Two-photon Rabi model: which of two sectors lies lower

A doublet (σz = ±1, σ₊ = σ₋† = |↑⟩⟨↓|) couples to an untruncated oscillator a. In units of a's quantum,
H = a†a + σz + 0.25(a² + a†²)(σ₊ + σ₋).
E₁ is the lowest energy among the states that H connects to |0,↓⟩ (no quanta), and E₂ the same for |1,↓⟩. Enclose E₂ − E₁.

Bounds are rounded outwards (lower ones down, upper ones up), and pivots are rounded down. Gaps come from the printed numbers.

First sector. a²σ₊ annihilates |0,↓⟩, and a†²σ₊ and a†²σ₋ alternately generate |0,↓⟩, |2,↑⟩, |4,↓⟩, |6,↑⟩, |8,↓⟩, …. In this chain d(n) = ⟨n|H|n⟩ and β(n) = ⟨n−1|H|n⟩², counting sites from 0.
|4j,↓⟩: d(2j) = 4j − 1, β(2j) = 0.0625(4j)(4j−1).
|4j+2,↑⟩: d(2j+1) = (4j+2) + 1 = 4j + 3, β(2j+1) = 0.0625(4j+2)(4j+1).
Thus d = −1, 3, 3, 7, 7, 11, 11, 15, … and β = 0, 0.125, 0.75, 1.875, 3.5, 5.625, 8.25, 11.375, ….

Second sector. a²σ₊ annihilates |1,↓⟩, and a†²σ₊ and a†²σ₋ alternately generate |1,↓⟩, |3,↑⟩, |5,↓⟩, |7,↑⟩, |9,↓⟩, ….
|4j+1,↓⟩: d(2j) = (4j+1) − 1 = 4j, β(2j) = 0.0625(4j+1)(4j).
|4j+3,↑⟩: d(2j+1) = (4j+3) + 1 = 4j + 4, β(2j+1) = 0.0625(4j+3)(4j+2).
Thus d = 0, 4, 4, 8, 8, 12, 12, 16, … and β = 0, 0.375, 1.25, 2.625, 4.5, 6.875, 9.75, 13.125, ….

In the first sector, ψ = (50, −5, 1) has Σψ² = 2526 and Σdψ² = −2500 + 75 + 3 = −2422, and the links subtract 2(250√0.125 + 5√0.75) ≥ 185.4, so ⟨H⟩ ≤ (−2422 − 185.4)/2526 ≤ −1.032. For any weight q > 0, a link can lower the energy by at most qψ(n)² + (β/q)ψ(n−1)², by a completed square. So H ≥ diag R, with R(n) = d(n) − q(n) − β(n+1)/q(n+1) and q(0) = 0. In the second sector, q(2j) = 0.625(4j+1) and q(2j+1) = 0.625(4j+3) give, for n ≥ 1,
R(2j) = 4j − 0.625(4j+1) − 0.1(4j+2) = 1.1j − 0.825,
R(2j+1) = 4j + 4 − 0.625(4j+3) − 0.1(4j+4) = 1.1j + 1.725.
Beyond site 3, R(n) ≥ R(4) = 1.375 ≥ x = −0.101, so there the pivots of H − x, eliminated inwards by p(n) = d(n) − x − β(n+1)/p(n+1), are at least q(n). From q(4) = 5.625, rounding down:
p(3): 8.101 − 4.5/5.625 → 7.301
p(2): 4.101 − 2.625/7.301 → 3.741
p(1): 4.101 − 1.25/3.741 → 3.766
p(0): 0.101 − 0.375/3.766 → 0.001
All are positive, so E₂ ≥ −0.101 > −1.032 ≥ E₁.

Conversely, for E₂, ψ = (20, −3, 1) has Σψ² = 410 and Σdψ² = 36 + 4 = 40, and the links subtract 2(60√0.375 + 3√1.25) ≥ 80.19, so ⟨H⟩ ≤ (40 − 80.19)/410 ≤ −0.098. For E₁, q(2j) = 0.625(4j) and q(2j+1) = 0.625(4j+2) give
R(2j) = 4j − 1 − 0.625(4j) − 0.1(4j+1) = 1.1j − 1.1,
R(2j+1) = 4j + 3 − 0.625(4j+2) − 0.1(4j+3) = 1.1j + 1.45.
Beyond site 3, R(n) ≥ R(4) = 1.1 ≥ x = −1.034, and from q(4) = 5:
p(3): 8.034 − 3.5/5 → 7.334
p(2): 4.034 − 1.875/7.334 → 3.778
p(1): 4.034 − 0.75/3.778 → 3.835
p(0): 0.034 − 0.125/3.835 → 0.001
Hence 0.931 ≤ E₂ − E₁ ≤ −0.098 + 1.034 = 0.936.

With more digits, and the two gaps' sum relative to the splitting of about 0.933:
last site kept | E₁ | E₂ | both gaps/splitting | decided | time
1 | [−1.0335, −1.0310] | [−0.1014, −0.0916] | 0.013 | yes | 6 ms
2 | [−1.03272, −1.03249] | [−0.1002, −0.0988] | 0.0017 | yes | 8 ms
3 | [−1.0326028, −1.0325929] | [−0.099592, −0.099511] | 9.7e-5 | yes | 6 ms
So 0.933000 ≤ E₂ − E₁ ≤ 0.933092 from the last row, against 1 without the coupling. The last row's upper states have ⟨a†a⟩ ≈ 0.0187 and ⟨σz⟩ ≈ −0.983, against ⟨a†a⟩ ≈ 1.06 and ⟨σz⟩ ≈ −0.948 (uncertified).

With the couplings scaled by λ:
λ | E₂ − E₁
0.25 | [0.996, 0.997]
0.5 | [0.984, 0.985]
0.75 | [0.963, 0.964]
1 | [0.933, 0.934]
1.25 | [0.890, 0.891]
1.5 | [0.831, 0.832]